Boundary terms in a cluster bound for the Hubbard model with exchange on the zigzag ladder at n = 1

Spin-½ electrons move on an infinite one-dimensional lattice. The bonds are of two types:
  α (first neighbours): j–(j+1), with t = 1, J = −0.4
  β (second neighbours): j–(j+2), with t = 0.3, J = −0.04
Each site has four bonds.

  H = Σ_bonds [−t T_ij + J S_i·S_j] + Σ_sites U d_i,

with T_ij = Σ_σ (c†_iσ c_jσ + h.c.), n_i = n_i↑ + n_i↓, d_i = n_i↑ n_i↓ and S_i the spin at i. Here U = 4. There is n = 1 electron per site, and e is the ground-state energy per site.

Take 6 consecutive sites, numbered 1 to 6. Which equalities between the means of equivalent operators raise its lower bound on e most, starting from equal weights?

Bounds are rounded outwards (lower ones down, upper ones up). Gaps and percentages come from the printed numbers.

Averaging a ground state over the lattice's symmetries keeps its energy and gives equivalent terms equal means. So if a cluster operator h has the same total coefficient, for each type of term, as one cell of H − μ Σ n_i, then e − μ = ⟨h⟩, which is at least the lowest level λ of h over all sectors of particle number and Sᶻ. Each bound has its own best μ, and a cluster's means refer to a mixture of the lowest states of h with the right density. The cluster has the bonds α 12 23 34 45 56, β 13 24 35 46. Equal weights give
  h = −0.2(T_12 + T_23 + T_34 + T_45 + T_56) − 0.075(T_13 + T_24 + T_35 + T_46) + (2/3)(d_1 + d_2 + d_3 + d_4 + d_5 + d_6) − 0.08(S_1·S_2 + S_2·S_3 + S_3·S_4 + S_4·S_5 + S_5·S_6) − 0.01(S_1·S_3 + S_2·S_4 + S_3·S_5 + S_4·S_6) − μ[(1/6)(n_1 + n_2 + n_3 + n_4 + n_5 + n_6)],
and e ≥ −0.5671 at μ ≈ 3.31. The largest sector has 400 states. Some of the means that should agree are (uncertified)
  T_12 1.418, T_23 0.880, T_34 1.309;
  S_1·S_2 −0.471, S_2·S_3 −0.167, S_3·S_4 −0.388;
  T_13 0.014, T_24 0.044;
  S_1·S_3 0.090, S_2·S_4 0.070;
  n_1 1.033, n_2 0.977, n_3 0.990.

Upper bounds come from trial states. Uncorrelated sites, filled at random so as to minimize just the on-site terms, have energy 0. A Hartree–Fock state in a doubled cell (local spins up to 0.38, hardly any net spin) gives e ≤ −0.3872. Matrix-product states of bond dimension 16, 40 and 100 give e ≤ −0.4530, −0.4550 and −0.4551. A gap is the distance from a lower bound to −0.4551, relative to the energy 0.4551 gained over the uncorrelated sites.

If operators F and G are equivalent in the lattice, a multiple of F − G may be added to h, and the best one forces ⟨F⟩ = ⟨G⟩. Below, operators are averaged over the permutations generated by (1 6)(2 5)(3 4). We write X_ij = Σ_σ (c†_iσ c_jσ + h.c.) n_i,−σ, Y_ij = Σ_σ (c†_iσ c_jσ + h.c.)(n_i,−σ − n_j,−σ)² and S_ij = ½ c†_i σ c_j + h.c. (σ being the Pauli matrices). For the five types of operator whose means disagree most, among simple ones on up to three orbitals, imposing just the most violated relation gives
  Y_12 − Y_23, with mean 0.642: e ≥ −0.5544;
  n_3 T_56 − n_2 T_45, with mean 0.553: e ≥ −0.5572;
  n_3 T_12 − n_3 T_45, with mean 0.545: e ≥ −0.5567;
  T_12 − T_23, with mean 0.538: e ≥ −0.5566;
  n_2 T_56 − n_1 T_45, with mean 0.478: e ≥ −0.5600.
Each step below makes such trials and keeps the best, reoptimizing all coefficients.
step | F | G | ⟨F⟩, ⟨G⟩ before | both after | lower bound | its rise as a share of the starting gap
1 | Y_12 | Y_23 | 1.298, 0.656 | 0.986 | −0.5544 | 11%
2 | n_1 T_45 | n_2 T_56 | 1.248, 1.108 | 1.190 | −0.5484 | 5.4%
3 | Y_12 | Y_34 | 0.991, 0.805 | 0.943 | −0.5445 | 3.5%
4 | n_2 T_45 | n_3 T_56 | 1.183, 1.056 | 1.118 | −0.5389 | 5.0%
5 | d_3 T_45 | d_1 T_23 | 0.166, 0.061 | 0.111 | −0.5259 | 12%
6 | n_1 T_23 | n_3 T_45 | 1.155, 1.059 | 1.090 | −0.5116 | 13%
7 | T_25 | T_14 | −0.319, −0.480 | −0.421 | −0.5098 | 1.6%
8 | S_3·S_46 | S_2·S_35 | 0.213, 0.162 | 0.184 | −0.5073 | 2.2%
9 | d_2 T_56 | d_1 T_45 | 0.145, 0.114 | 0.132 | −0.5037 | 3.2%
10 | X_35 | X_24 | 0.062, 0.031 | 0.043 | −0.5024 | 1.2%
11 | n_2 S_4·S_5 | n_1 S_3·S_4 | −0.296, −0.319 | −0.304 | −0.5018 | 0.5%
12 | d_3 T_56 | d_1 T_34 | 0.143, 0.120 | 0.134 | −0.5007 | 1.0%
13 | n_1 T_34 | n_3 T_56 | 1.110, 1.082 | 1.095 | −0.4997 | 0.9%
14 | T_12 | T_34 | 1.101, 1.079 | 1.094 | −0.4973 | 2.1%
15 | S_3·S_24 | S_2·S_13 | −0.269, −0.298 | −0.283 | −0.4962 | 1.0%

At step 5 the largest mismatch, 0.109 between n_2 S_4·S_5 and n_3 S_5·S_6, would have gained 0.0060, against 0.0130 for the one kept. Steps 1, 2, 3, 4, 5, 6, 7, 8, 9, 10, 11, 12, 13 and 15 bring in operators that h did not contain. Rounded to three decimals, the final certificate, at μ = 2.548, adds to h
  0.153(Y_12 − Y_23) + 0.14(n_1 T_45 − n_2 T_56) − 0.006(Y_12 − Y_34) − 0.006(n_2 T_45 − n_3 T_56) + 0.321(d_3 T_45 − d_1 T_23) + 0.204(n_1 T_23 − n_3 T_45) + 0.013(T_25 − T_14) − 0.003(S_3·S_46 − S_2·S_35) + 0.224(d_2 T_56 − d_1 T_45) + 0.099(X_35 − X_24) + 0.06(n_2 S_4·S_5 − n_1 S_3·S_4) + 0.32(d_3 T_56 − d_1 T_34) + 0.206(n_1 T_34 − n_3 T_56) + 0.258(T_12 − T_34) + 0.071(S_3·S_24 − S_2·S_13).
With 0, 1, 2, … electrons the lowest levels are about 0.00, −1.03, −1.98, −2.57, −2.99, −3.025, −3.044, −3.016, −2.96, −2.67, −2.22, −1.73, −1.10. The proved minimum gives e ≥ −3.0442 + 2.548 = −0.4962.

Optimizing the weights of H's terms imposes 10 relations and gives −0.4911. Whole families, with P_ij = c†_i↑ c†_i↓ c_j↓ c_j↑ + h.c. and R_kij = c†_k↑ c†_k↓ (c_i↓ c_j↑ + c_j↓ c_i↑) + h.c., add to that:
family | more relations | lower bound | share of that gap closed
+ R_kij | 14 | −0.4905 | 1.7%
+ X_ij | 10 | −0.4906 | 1.4%
+ S_k·S_ij | 14 | −0.4906 | 1.4%
+ n_k S_i·S_j | 14 | −0.4907 | 1.1%
+ d_k S_i·S_j | 14 | −0.4907 | 1.1%
+ n_k T_ij | 14 | −0.4907 | 1.1%
+ d_k T_ij | 14 | −0.4907 | 1.1%
+ S_i·S_j | 1 | −0.4908 | 0.8%
+ n_i d_j | 10 | −0.4909 | 0.6%
+ n_i n_j | 4 | −0.4910 | 0.3%
+ Y_ij | 4 | −0.4910 | 0.3%
+ P_ij | 4 | −0.4910 | 0.3%
+ n_k n_i n_j | 4 | −0.4910 | 0.3%
+ d_i d_j | 4 | −0.4910 | 0.3%
+ the families on up to two orbitals together | 38 | −0.4904 | 1.9%
+ the families on up to three orbitals together | 126 | −0.4904 | 1.9%
The first eight families' largest mismatches at the optimized weights are R_145 0.010 against R_256 −0.001; X_36 −0.215 against X_14 −0.227; S_3·S_26 0.190 against S_2·S_15 0.173; n_2 S_3·S_6 −0.119 against n_1 S_2·S_5 −0.128; d_1 S_3·S_4 −0.036 against d_3 S_5·S_6 −0.039; n_2 T_46 0.028 against n_1 T_35 0.020; d_1 T_24 0.047 against d_3 T_46 0.040; S_1·S_4 −0.121 against S_2·S_5 −0.128.
The family T_ij, with one relation, gains next to nothing alone and has no row. The last row took 1 s from a warm start, and the 15 chosen relations reach 92% of its gain over their starting point.

The gap 0.0353 of the best bound splits among the terms of H by the difference of their uncertified means:
term | coefficient per site | mean in the bound | in the best trial state | part of the gap
d_i | 4 | 0.1261 | 0.1145 | −0.0464
T_ij on α bonds | −1 | 1.1101 | 1.0256 | 0.0845
S_i·S_j on α bonds | −0.4 | −0.3051 | −0.3004 | −0.0019
T_ij on β bonds | −0.3 | 0.0105 | 0.0134 | −0.0009
S_i·S_j on β bonds | −0.04 | 0.0874 | 0.0885 | −0.00004

Result: −0.4904 ≤ e ≤ −0.4551, a gap of 7.8%. The lower bound comes from adding the families on up to two orbitals together, by a separate certificate that is not shown. The best mean-field energy found, −0.3872, is too high by 0.0679 to 0.1032.